Moment hierarchy for a compass-type model on the doubled diamond lattice, K = (1, 1)

Spins 1/2 with Pauli matrices σ = (X, Y, Z) sit on the infinite doubled diamond lattice (two copies, or layers, joined site by site). Its 3D cell has four sites (A1 to A4), and A2(0,1,0) is A2 shifted by (0,1,0) cells. Each cell's ten bonds form two symmetry classes:
class 1, K₁ = 1: x-bonds A1–A2, A1–A2(0,1,0), A3–A4, A3–A4(0,−1,0); y-bonds A1–A2(1,0,0), A1–A2(0,0,−1), A3–A4(−1,0,0), A3–A4(0,0,1) (in a layer, making separate nets)
class 2, K₂ = 1: x-bond A2–A3; y-bond A1–A4 (rungs, making dimers)
H = Σ K σᵞᵢσᵞⱼ counts each bond once. Here γ is the bond's own axis. Bound the ground-state energy per site, e.

Bounds and proved ranges are rounded outwards (lower ends down, upper ends up). Gaps and percentages come from the printed numbers.

Let k₁, k₂ be the means of ⟨σᵞσᵞ⟩ over each class. Then e = 2k₁ + 0.5 k₂. A symmetry that permutes the bonds' axes permutes X, Y and Z with them, by a rotation that includes time reversal if the permutation is odd. Squares give a first bound. Products are symmetrized, so that anticommuting strings cancel, and a string outside H is bounded by ±1.
Call A1 site 0 and A2, A2(0,1,0), A2(1,0,0), A2(0,0,−1), A4 sites 1 to 5, with T₁ = X₀X₁+X₀X₂+Y₀Y₃+Y₀Y₄ and T₂ = Y₀Y₅. For V = 3.6 + T₁ + T₂,
  0 ≤ V² = 12.96 + 7.2 T₁ + 7.2 T₂ + T₁² + 2T₁T₂ + T₂².
On average T₁ = 4k₁, T₂ = k₂, T₁² ≤ 8, T₁T₂ ≤ 2 and T₂² = 1, so 28.8 k₁ + 7.2 k₂ ≥ −25.96.
Multiplying by 5/72 gives e ≥ −1.8028.

Any state bounds e from above. These repeat a unit along the given cell vectors, perhaps with commuting or disjoint gates on top, so that interval arithmetic can evaluate them on the infinite lattice.
optimized unit | repeated by | e ≤
four unentangled spins | (1,0,0) (0,1,0) (0,0,1) | −1.2807
four spins with 10 commuting gates exp(−iθSᶻSᶻ), one a bond, in local axes | (1,0,0) (0,1,0) (0,0,1) | −1.3760
one 16-site cluster | (1,1,1) (1,0,2) (1,−1,−1) | −1.3613
one 12-site cluster joined by three 4-site gates | (1,0,0) (1,−1,1) (0,1,2) | −1.3770

The matrix ⟨P†Q⟩ over any list of operators is positive semidefinite in every state. A ground state averaged over symmetries keeps its energy, so entries can be equated under translations and 16 point operations, and many vanish or coincide by spin symmetries and time reversal. Optimizing over the remaining entries, or moments, is a semidefinite program, whose dual certificate is verified in interval arithmetic. The list is centred on A1, with 1 included, and reach is the sum of an operator's sites' distances from the centre, in bonds. For example, with A1, A2, A2(1,0,0), A4 as sites 0 to 3, the matrix's real part includes
P \ Q | X₀ | X₁ | iZ₀Y₂ | iZ₀Y₃
X₀ | 1 | k₁ | k₁ | k₂
X₁ | k₁ | 1 | 0 | 0
iZ₀Y₂ | k₁ | 0 | 1 | ⟨Y₂Y₃⟩
iZ₀Y₃ | k₂ | 0 | ⟨Y₂Y₃⟩ | 1

rung | operators added (how many) | moments | e ≥ | relative gap to −1.3770 | uncertified k₁, k₂ | seconds
1 | X, Y, Z to reach 1 (18); H's own bond strings to reach 1 (5) | 7 | −1.7678 | 28% | −0.71, −0.71 | <0.1
2 | X, Y, Z to reach 5 (690); H's own bond strings to reach 5 (85) | 237 | −1.7678 | 28% | −0.71, −0.71 | 0.2
3 | other Pauli strings on bonds to reach 5 (680) | 547 | −1.4754 | 7.1% | −0.58, −0.63 | 0.5
4 | products of spins two steps apart to reach 2 (234) | 884 | −1.4570 | 5.8% | −0.57, −0.63 | 1
5 | three-spin products to reach 3 (810) | 1148 | −1.4400 | 4.6% | −0.57, −0.61 | 2
6 | other Pauli strings on bonds to reach 9 (3320); products of spins two steps apart to reach 6 (3582); three-spin products to reach 4 (918) | 4496 | −1.4274 | 3.7% | −0.56, −0.61 | 46
Three-spin products live on connected triples.

Starting from rung 5's −1.4400, each group of operators is either dropped or extended by one shell, and the extensions' gains were used to choose rung 6:
operators | e ≥ if dropped | next reach (how many) | moments | e ≥ if extended
X, Y, Z | −1.4509 | not run | – | –
H's own bond strings | −1.4418 | 7 (205) | 1804 | −1.4388
other Pauli strings on bonds | −1.4587 | 7 (1640) | 1512 | −1.4367
products of spins two steps apart | −1.4460 | 4 (1152) | 1804 | −1.4347
three-spin products | −1.4570 | 4 (918) | 1507 | −1.4390
Dropping other Pauli strings on bonds costs most, 0.0187 or 30% of that rung's gap. Of the extensions that were run, that of products of spins two steps apart gains most, 0.0053 or 8.4% of that rung's gap.

Rung 6 raises the −1.8028 worked out above to −1.4274, with a separate certificate that isn't printed. So −1.4274 ≤ e ≤ −1.3770, which is 0.0963 to 0.1467 below the unentangled state's −1.2807. Diagonalizing 16 sites with periods (1,1,1) (1,−1,1) (1,−1,−1) gives an uncertified −1.4296, which the lower bound rules out for the infinite lattice. Minimizing and maximizing a mean under rung 5 and e ≤ −1.3770 bounds it too.
symmetry-averaged mean | rung 6, uncertified | best trial state | proved range
k₁ | −0.562 | −0.539 | −0.593 to −0.495
k₂ | −0.608 | −0.597 | −0.771 to −0.383

At other values of K₂, rung 5 and a state with commuting gates, its repeating unit and angles chosen afresh for each row, give these bounds, beside the rung's uncertified means:
K₂ | e ≥ | e ≤ | relative gap | k₁ | k₂
0.25 | −1.2356 | −1.1786 | 4.8% | −0.59 | −0.45
0.5 | −1.2972 | −1.2403 | 4.6% | −0.58 | −0.53
0.75 | −1.3660 | −1.3062 | 4.6% | −0.58 | −0.57
1.25 | −1.5183 | −1.4498 | 4.7% | −0.56 | −0.64
1.5 | −1.6002 | −1.5273 | 4.8% | −0.55 | −0.67
2 | −1.7731 | −1.6927 | 4.7% | −0.53 | −0.71